The third electron miniband of a nonpolar GaN/AlGaN superlattice with eight layers in 8.8 nm

At zero in-plane momentum, an electron's envelope u(z) has H = −(d/dz) p (d/dz) + V, with p = (38.1/m) meV nm² for a relative mass m. These model layers repeat without end:

layer | material | d (nm) | V (meV) | m
1 | Al0.25Ga0.75N | 0.8 | 400 | 0.23
2 | GaN | 2 | 0 | 0.2
3 | Al0.25Ga0.75N | 0.5 | 400 | 0.23
4 | GaN | 1.2 | 0 | 0.2
5 | Al0.25Ga0.75N | 0.5 | 400 | 0.23
6 | GaN | 1.5 | 0 | 0.2
7 | Al0.25Ga0.75N | 0.8 | 400 | 0.23
8 | GaN | 1.5 | 0 | 0.2

Enclose miniband 3 for all Bloch vectors, in meV.

All bounds are rounded outwards (lower ones down, upper ones up). Widths, gaps and percentages come from the printed bounds.

A free (Neumann) cut lets u jump, so it can only lower the levels. A hard (Dirichlet) one forces u = 0, and can only raise them. Neither leaves any dependence on the Bloch vector. Cutting all eight interfaces leaves boxes with levels V + p(jπ/d)², from j = 0 if free and j = 1 if hard. Here p ≈ 165.652, 190.50, 165.652, 190.50, 165.652, 190.50, 165.652, 190.50 and pπ²/d² ≈ 2554.6, 470.04, 6539.7, 1305.7, 6539.7, 835.63, 2554.6, 835.63. Rounded outwards, the free levels start 0, 0, 0, 0 and the hard ones 471, 836, 836, 1306.

Cutting through the middles of layers 1, 3, 5 and 7 leaves four wells.

between layers | lowest free levels ≥ | lowest hard levels ≤
1 and 3 | 80.9, 442.0 | 261.9, 1053.0
3 and 5 | 108.8, 862.3 | 618.7
5 and 7 | 105.3, 620.8 | 396.3, 1598.5
7 and 1 | 120.3 | 351.8, 1419.4

Sorted, these put miniband 3 in [108.8, 396.3] and miniband 4 above 120.3, which doesn't separate them.

Each level is certified by a count. A layer's solution with end values u and w gives ⟨H − E⟩ = a(u² + w²) − 2buw, where q = √(|E − V|/p), a = pq cot qd and b = pq/sin qd (hyperbolic if E < V). Adding these forms gives an exact Schur complement, a cyclic matrix in which neighbouring interfaces couple by −b (the last by +b if u is antiperiodic). So the levels below E number Σ ⌊qd/π⌋, over layers with E > V, plus that matrix's negative pivots (Wittrick–Williams).

By Floquet theory the bottom of miniband 3 is the third periodic level. At E = 203.8, with p and q unrounded in the later columns:

layer | E − V | q | qd | a | b
1 | −196.2 | 1.0883 | 0.871 | 256.9187 | 183.0471
2 | 203.8 | 1.0343 | 2.069 | −107.0908 | 224.2595
3 | −196.2 | 1.0883 | 0.544 | 363.3765 | 315.5020
4 | 203.8 | 1.0343 | 1.241 | 67.4052 | 208.2483
5 | −196.2 | 1.0883 | 0.544 | 363.3765 | 315.5020
6 | 203.8 | 1.0343 | 1.551 | 3.8067 | 197.0746
7 | −196.2 | 1.0883 | 0.871 | 256.9187 | 183.0471
8 | 203.8 | 1.0343 | 1.551 | 3.8067 | 197.0746

From the interface before layer 1, the diagonal is 260.7254, 149.8279, 256.2857, 430.7817, 430.7817, 367.1832, 260.7254, 260.7254 and the corner entry −197.0746. These rounded entries have pivots 261, 21.3, −2103, 478, 340, 74.5, −261, 0.072, of the same signs as the exact ones, so the count is 0 + 2 = 2 and the bottom is above 203.8.

The top of miniband 3 is the third antiperiodic level. At E = 267.7:

layer | E − V | q | qd | a | b
1 | −132.3 | 0.8937 | 0.715 | 241.20 | 190.42
2 | 267.7 | 1.1854 | 2.371 | −232.55 | 324.15
3 | −132.3 | 0.8937 | 0.447 | 353.07 | 320.53
4 | 267.7 | 1.1854 | 1.423 | 33.73 | 228.33
5 | −132.3 | 0.8937 | 0.447 | 353.07 | 320.53
6 | 267.7 | 1.1854 | 1.778 | −47.51 | 230.77
7 | −132.3 | 0.8937 | 0.715 | 241.20 | 190.42
8 | 267.7 | 1.1854 | 1.778 | −47.51 | 230.77

From the interface before layer 1, the diagonal is 193.69, 8.65, 120.52, 386.80, 386.80, 305.56, 193.69, 193.69 and the corner entry 230.77. These rounded entries have pivots 194, −179, 709, 242, 171, −294, 375, −0.48, of the same signs as the exact ones, so the count is 0 + 3 = 3 and the top is below 267.7.

Bisecting on the same count gives the levels for each choice of cut:

cut at | bottom ≥ | top ≤ | excess over the last row's width | time
every interface | 0 | 836 | 1210% | –
every barrier | 108.8 | 396.3 | 350% | 0.5 s
middle of layer 1 only | 194.7 | 276.4 | 28% | 0.1 s on average
middle of layer 2 only | 178 | 323 | 127% | –
middle of layer 3 only | 197.7 | 272.6 | 17% | –
middle of layer 4 only | 203.7 | 275.0 | 12% | –
middle of layer 5 only | 197 | 323 | 97% | –
middle of layer 6 only | 178 | 298 | 88% | –
middle of layer 7 only | 184.5 | 278.3 | 47% | –
middle of layer 8 only | 202 | 336 | 110% | –
no cut | 203.81 | 267.63 | – | 0.1 s

The free cut in layer 7 loses about 19 at the bottom. Adding γu² just after it and subtracting γu² just before it changes nothing in the uncut crystal, but makes the bound 200.33 at γ = 150, 203.81 at γ = 300 and 201.20 at γ = 590 meV nm. These γ are chosen from the uncut crystal's edge state, as about half, once and twice its p(du/dz)/u ≈ 297 there.

With no cut, the bottom is also at most 203.82 and the top at least 267.62, so the width lies in [63.80, 63.82]. Miniband 2 ends in [178.03, 178.04], so the gap below lies in [25.77, 25.79]. Miniband 4 starts in [336.01, 336.02], so the gap above lies in [68.38, 68.40].